Order of two Bloch levels at Γ in a tetragonal lattice with space group P4₂nm

A particle in the infinite continuum has H = −∇² + V, with

V = −C₁ − C₂ − C₃ + 2 C₄
C₁ = cos x cos y
C₂ = cos x cos z + cos y cos z
C₃ = cos x sin z + cos y sin z
C₄ = sin x sin y sin z

The coordinates are the phases bᵢ·r of the cell's reciprocal basis, so ∇² = ∂x² + ∂y² + 1.5∂z², with energies in units of ħ²b₁²/2m. Reciprocal vectors G = (h, j, l) have integer entries, and |G|² = h² + j² + 1.5l².

At Bloch vector k = (0, 0, 0), sector A is even under (x, y, z) → (y, x, z), and odd under (−y, −x, z). Sector B is odd under (−x + π, y + π, z + π) and (y, x, z). Bound their lowest levels, E_A and E_B, and Δ = E_B − E_A.

Bounds are rounded outwards (lower ones down, upper ones up), and each term in a sum's upper bound is rounded up. Percentages and bounds on Δ come from the printed numbers.

Term by term V ≥ −(1×1 + 1×2 + 1×2 + 2×1) = −7, and subdividing the cell proves V ≥ v = −3.83.

Sector A has symmetrized waves of kinetic energy 1, 2, 2.5, …, of which ten are needed.

function | kinetic energy t | mean square
f₁ = sin x + sin y | 1 | 1
f₂ = sin x sin z + sin y sin z | 2.5 | 1/2
f₃ = sin(x + y) sin z | 3.5 | 1/4
f₄ = sin(x + y) cos z | 3.5 | 1/4
f₅ = sin(2x + y) + sin(x + 2y) | 5 | 1
f₆ = sin(2x − y) − sin(x − 2y) | 5 | 1
f₇ = sin 2x sin z + sin 2y sin z | 5.5 | 1/2
f₈ = sin 2x cos z + sin 2y cos z | 5.5 | 1/2
f₉ = sin(2x + y) sin z + sin(x + 2y) sin z | 6.5 | 1/2
f₁₀ = sin(2x − y) sin z − sin(x − 2y) sin z | 6.5 | 1/2

C₁f₁ = (1/4) f₅ + (1/4) f₆
C₂f₁ = f₄ + (1/2) f₈
C₃f₁ = f₃ + (1/2) f₇
C₄f₁ = (1/2) f₂ − (1/4) f₉ + (1/4) f₁₀
Vf₁ = f₂ − f₃ − f₄ − 0.25 f₅ − 0.25 f₆ − 0.5 f₇ − 0.5 f₈ − 0.5 f₉ + 0.5 f₁₀

So f₁ has energy θ = 1, and squared couplings (after normalization) w₂ = 1²/2 = 0.5, w₃ = 1²/4 = 0.25, w₄ = 1²/4 = 0.25, w₅ = 0.25² = 0.0625, w₆ = 0.25² = 0.0625, w₇ = 0.5²/2 = 0.125, w₈ = 0.5²/2 = 0.125, w₉ = 0.5²/2 = 0.125 and w₁₀ = 0.5²/2 = 0.125. W = V − v is nonnegative with mean 3.83 in f₁, so Cauchy–Schwarz gives W ≥ |Wf₁⟩⟨Wf₁|/⟨f₁, Wf₁⟩ (Aronszajn). This rank-one term lifts the lowest level of −∇² + v from −2.83 to at least E, for any E between that and the next level, −1.83, at which Σ w/(t + v − E) ≤ 3.83²/(E + 2.83) − 3.83. At E = −1.84 the left side is 0.5/0.51 + 0.5/1.51 + 0.125/3.01 + 0.25/3.51 + 0.25/4.51 ≤ 0.981 + 0.332 + 0.042 + 0.072 + 0.056 = 1.483 and the right is at least 10.987, so E_A ≥ −1.84. V averages 0 in f₂, so f₁ + u f₂ has energy (1 + u + 1.25 u²)/(1 + 0.5 u²), and u = −0.56 gives E_A ≤ 0.72.

Sector B starts at t = 1, 5, 5.5, …, of which five are needed.

function | t | mean square
g₁ = cos x − cos y | 1 | 1
g₂ = cos 2x cos y − cos x cos 2y | 5 | 1/2
g₃ = cos 2x cos z − cos 2y cos z | 5.5 | 1/2
g₄ = cos 2x sin z − cos 2y sin z | 5.5 | 1/2
g₅ = sin 2x sin y sin z − sin x sin 2y sin z | 6.5 | 1/4

C₁g₁ = −(1/2) g₁ + (1/2) g₂
C₂g₁ = (1/2) g₃
C₃g₁ = (1/2) g₄
C₄g₁ = (1/2) g₅
Vg₁ = 0.5 g₁ − 0.5 g₂ − 0.5 g₃ − 0.5 g₄ + g₅

Here θ = 1 + 0.5 = 1.5, and w₂ = 0.5²/2 = 0.125, w₃ = 0.5²/2 = 0.125, w₄ = 0.5²/2 = 0.125 and w₅ = 1²/4 = 0.25. Now W has mean 4.33, and E = 0.82 lies between −2.83 and 1.17. The sum is 0.125/0.35 + 0.25/0.85 + 0.25/1.85 ≤ 0.358 + 0.295 + 0.136 = 0.789, against 4.33²/3.65 − 4.33 ≥ 0.806, so E_B ≥ 0.82. V averages 0.25 in g₅, so g₁ + u g₅ has energy (1.5 + 0.5 u + 1.6875 u²)/(1 + 0.25 u²), and u = −0.19 gives E_B ≤ 1.46.

So far 0.1 ≤ Δ ≤ 3.3, which already puts A lower. Now let P project on a sector's n functions of least kinetic energy, listed above or not. Ritz's upper bound ignores the rest. Schur's lower bound keeps the couplings to them, but lowers V to −3.83 among them. Aronszajn's lowers W = V + 3.83 ≥ 0 to WP(PWP)⁻¹PW, and also bounds the second level, which Temple's inequality needs.

sector | n | Ritz (upper) | Schur | Aronszajn | Temple | (upper − best lower)/splitting | time
A | 1 | 1.00 | −1.84 | −1.84 | no bound | 283% | 4 ms
A | 4 | 0.69 | −0.73 | −0.59 | no bound | 128% | 4 ms
A | 9 | 0.49 | 0.05 | 0.14 | −1.34 | 35% | 5 ms
A | 20 | 0.345 | 0.318 | 0.320 | 0.147 | 2.5% | 6 ms
A | 47 | 0.3282 | 0.3268 | 0.3269 | 0.3109 | 0.13% | 10 ms
A | 104 | 0.3271689 | 0.3271613 | 0.3271614 | 0.3269734 | 0.00075% | 29 ms
B | 1 | 1.50 | 0.77 | 0.82 | no bound | 68% | 3 ms
B | 4 | 1.39 | 1.18 | 1.19 | 1.13 | 20% | 3 ms
B | 9 | 1.3339 | 1.3267 | 1.3272 | 1.3186 | 0.67% | 3 ms
B | 21 | 1.32920 | 1.32908 | 1.32909 | 1.32871 | 0.011% | 4 ms
B | 50 | 1.3291110 | 1.3291093 | 1.3291094 | 1.3290986 | 0.00016% | 7 ms

Hence 1.0019405 ≤ Δ ≤ 1.0019496, and A is lower. Among all the levels at this k (uncertified), E_A is shared by bands 3 and 4 and E_B is band 9.

First-order perturbation theory gives Δ = 0.5. Second order gives 1 − 0.5/1.5 − 0.5/2.5 − 0.125/4 − 0.25/4.5 − 0.25/5.5 ≈ 0.3344 for A, which is provably too high, by about 0.72% of |Δ|. For B it gives 1.5 − 0.125/4 − 0.25/4.5 − 0.25/5.5 ≈ 1.3677, which is provably too high, by about 3.9% of |Δ|.

Against E_B ≈ 1.32911, at n = 9 the Ritz value, 1.33386, is 0.00475 too high and the Schur bound, 1.32674, is 0.00237 too low. The omitted part of the state has mean kinetic energy 12 and mean potential −0.8 (uncertified), where the bound assumes −3.83. Giving every omitted function the least of their kinetic energies, 10, makes the Schur bound 1.32347, which multiplies its error by 2.4. Using the floor −7 instead makes the Schur bound 1.31822, which multiplies its error by 4.6.